Certified correlations of the spin-(½, 3/2, 1) Heisenberg AB₂ chain

Each cell n ∈ ℤ has spins aₙ, bₙ and cₙ of lengths ½, 3/2 and 1 (ħ = 1), and

H = Σₙ [aₙ·bₙ + aₙ·cₙ + bₙ·aₙ₊₁ + cₙ·aₙ₊₁].

Bound the mean of O = aₙ·cₙ, averaged over n, in every ground state, and then other correlations.

Bounds are rounded outwards (lower ones down, upper ones up). Widths come from the printed bounds.

The spectrum of O runs from −1 to 0.5. A matrix-product state of bond dimension χ = 16 has energy at most U = −2.9787 per cell. A ground state of H is a trial state for H + tΣₙO, so if that operator's energy is at least L(t), then t⟨O⟩ ≥ L(t) − U.

For t = 0.5, that operator is the sum of the translates of

K = a₂·b₂ + 1.5 a₂·c₂ + b₁·a₂ + c₁·a₂.

The lowest sectors of K begin at −2.362 for total spin 5/2, −2.836 for 7/2 and −(5 + √465)/8 ≈ −3.3205 for 9/2. So ⟨O⟩ ≥ (−3.321 + 2.9787)/0.5 ≥ −0.685.

For t = −0.5, take

K = a₂·b₂ + 0.5 a₂·c₂ + b₁·a₂ + c₁·a₂.

The lowest sectors of K begin at −2.25 for total spin 5/2, −2.470 for 7/2 and −(3 + √353)/8 ≈ −2.724 for 9/2. So ⟨O⟩ ≤ (−2.724 + 2.9787)/(−0.5) ≤ −0.509.

Averaged over translations, any state's density matrix on the consecutive sites c₁, a₂, b₂, c₂, a₃, b₃, c₃, a₄ (written c₁…a₄) has equal marginals on its first and last five spins. Minimizing the energy over all such matrices, at round values of t picked with hindsight from the optimization below, gives:

t | L(t) | ⟨O⟩
−1 | −2.485 | ≤ −0.493
−0.5 | −2.713 | ≤ −0.531
−0.2 | −2.8733 | ≤ −0.527
0.2 | −3.1119 | ≥ −0.666
0.5 | −3.307 | ≥ −0.657
1 | −3.658 | ≥ −0.680

With t optimized for each side, and shown rounded, the interval closes as follows. Each row rests on separate certificates, which are not printed. Widths are fractions of the operator's spectral range.

best cluster tried of each length, by L(0) | L(0) | best t (lower, upper) | ⟨O⟩ | width | time
a₁…a₂ | −3.50001 | 20, −1.556 | −0.998 to −0.091 | 60% | 0.3 s
b₁…c₂ | −3.00001 | 0.548, −0.48 | −0.681 to −0.513 | 11% | 0.2 s
a₁…c₂ | −3.00001 | 0.553, −0.48 | −0.680 to −0.513 | 11% | 0.2 s
b₁…b₃ | −2.991 | 0.40, −0.367 | −0.659 to −0.531 | 8.5% | 1 s
c₁…a₄ | −2.990 | 0.38, −0.347 | −0.655 to −0.537 | 7.9% | 3 s

Without any U, c₁…a₄ allows −1 to 0.5; with U = −2.49999 (χ = 1), −0.918 to −0.134; with U = −2.884 (χ = 2), −0.768 to −0.399.

The same method bounds other means. The last two columns, from the density matrix that gives L(0) and from the trial state, are uncertified.

operator | spectral range | proved on c₁…a₄ | width | at L(0) | trial state
aₙ·bₙ | 2 | −0.959 to −0.823 | 6.8% | −0.894 | −0.894
aₙ·cₙ | 1.5 | −0.655 to −0.537 | 7.9% | −0.597 | −0.596
bₙ·cₙ | 4 | 1.450 to 1.5 | 1.3% | 1.491 | 1.500
(bₙ·cₙ)² | 5.25 | 2.225 to 2.269 | 0.84% | 2.246 | 2.250
cₙ·bₙ₊₁ | 4 | 1.409 to 1.494 | 2.1% | 1.477 | 1.454
aₙ·aₙ₊₁ | 1 | 0.206 to 0.247 | 4.1% | 0.230 | 0.213
bₙ·bₙ₊₁ | 6 | 2.157 to 2.25 | 1.6% | 2.244 | 2.180
cₙ·cₙ₊₁ | 3 | 0.928 to 0.996 | 2.3% | 0.975 | 0.969
aₙ·bₙ₊₁ | 2 | −0.951 to −0.552 | 20% | −0.816 | −0.618

These averages over n have consequences. The spins aₙ and bₙ are entangled for at least some n, as −0.823 < −0.75, the limit for separable states. The spins aₙ and cₙ are entangled for at least some n, as −0.537 < −0.5.